Sharing out the kinetic energy in H₁₀⁹⁺ as a twisted pentagonal prism

Nuclei 1–5 (charge 1) are at height z = 0.5, 0.85 from the z axis, at azimuths 9°, 81°, …, 297°; nuclei 6–10 (charge 1) are at height z = −0.5, 0.85 from the z axis, at azimuths −9°, 63°, …, 279°. They are held fixed. An electron in ℝ³, at distances r₁, …, r₁₀ from them, has H = −½Δ − 1/r₁ − … − 1/r₁₀ in atomic units. How well do fragments of fewer than 10 nuclei bound its ground energy E from below?

Bounds are rounded outwards (lower ones down, upper ones up). Gaps, and the percentages of them closed, come from the printed bounds.

The point group D₅ makes all 10 sites equivalent. The distances are
site | to 1–10
1 | 0.999 (×2), 1.03, 1.26, 1.56, 1.62 (×2), 1.82, 1.95

If H is an average of Hamiltonians with charges on fewer sites, E is at least the average of their ground energies, since H's ground state is a trial state for each of these fragments. If each fragment's weight is shared among its images under D₅, it's enough to match the total charge 10 on {1–10}. Single atoms do best with charge 10 each, which gives E ≥ −50. For more sites, a search with linear programs picks weights, and charges in steps of 0.5. Beyond pairs it skips some sets of sites, favouring the most spread out. Pairs are certified in spheroidal coordinates, larger fragments by Birman–Schwinger.

With nearest-neighbour pairs:
−½Δ − 5/r₁ − 5/r₂ (sites 0.999 apart) ≥ −18.12, weight 1
Its images average to H, so E ≥ −18.12.

With all pairs:
−½Δ − 5/r₁ − 5/r₉ (sites 1.95 apart) ≥ −15.08, weight 1
Its images average to H, so E ≥ −15.08.

With triples:
−½Δ − 3/r₁ − 3/r₃ − 3/r₁₀ (sites 1.62, 1.56, 1.82 apart) ≥ −8.68, weight 1/3
−½Δ − 3.5/r₁ − 3.5/r₃ − 3.5/r₁₀ ≥ −10.86, weight 2/3
The charges add up: (1/3)(9) + (2/3)(10.5) = 10 on {1–10}. So E ≥ −(1/3)(8.68) − (2/3)(10.86) ≥ −10.14.

With quadruples:
−½Δ − 2/r₁ − 2.5/r₃ − 2/r₇ − 2.5/r₁₀ (sites 1.62, 1.26, 1.56, 1.56, 1.82, 1.62 apart) ≥ −7.81, weight 1/2
−½Δ − 2.5/r₁ − 3/r₃ − 2.5/r₇ − 3/r₁₀ ≥ −10.07, weight 1/2
The charges add up: (1/2)(9) + (1/2)(11) = 10 on {1–10}. So E ≥ −(1/2)(7.81) − (1/2)(10.07) ≥ −8.94.

With quintuples:
−½Δ − 2/r₁ − 1.5/r₂ − 2/r₄ − 2/r₈ − 2/r₁₀ (sites 0.999 or more apart) ≥ −8.09, weight 4/5
−½Δ − 2.5/r₁ − 2/r₂ − 2.5/r₄ − 2.5/r₈ − 2.5/r₁₀ ≥ −10.75, weight 1/5
The charges add up: (4/5)(9.5) + (1/5)(12) = 10 on {1–10}. So E ≥ −(4/5)(8.09) − (1/5)(10.75) ≥ −8.63.

With sextuples:
−½Δ − 1.5/r₁ − 1.5/r₂ − 2/r₄ − 1.5/r₆ − 2/r₈ − 1.5/r₁₀ (sites 0.999 or more apart) ≥ −8.44, weight 1
Its images average to H, so E ≥ −8.44.

All 10 nuclei together, with 15 Sturmian shells each, give −8.2397 ≤ E ≤ −8.2375 in 5.3 s. Gaps are measured from −8.2375.
fragments | site sets tried | lower | gap/(−E) | previous gap closed | added time
atoms | 1 | −50 | 507% | – | –
nearest-neighbour pairs | 1 | −18.12 | 120% | 76% | 90 ms
all pairs | 7 | −15.08 | 83% | 31% | 0.6 s
triples | 4 | −10.14 | 23% | 72% | 8.1 s
quadruples | 4 | −8.94 | 8.5% | 63% | 12 s
quintuples | 4 | −8.63 | 4.8% | 44% | 19 s
sextuples | 4 | −8.44 | 2.5% | 48% | 21 s

By weight, the chosen pairs are 1.95 apart, against 1.43 over all 45 pairs. Searching again without one pair and its equivalents takes −15.08 to −15.29 for {1,9}. The pair bound lets each fragment choose its own state, with these uncertified moments:
state | ⟨−½Δ⟩ | ⟨1/r⟩ at 1–10
{1,9}, charges 5, 5 | 12.4 | 2.75
all 10 | 1.4 | 0.964
On average they pay 12.4 of kinetic energy for 27.5 of attraction, where the real state pays 1.4 for 9.6.

The nuclei repel by at least 33.49, so the −18.12 from nearest-neighbour pairs, unlike the atoms' bound, puts this geometry above −0.5, the energy of hydrogen and 9 distant bare nuclei.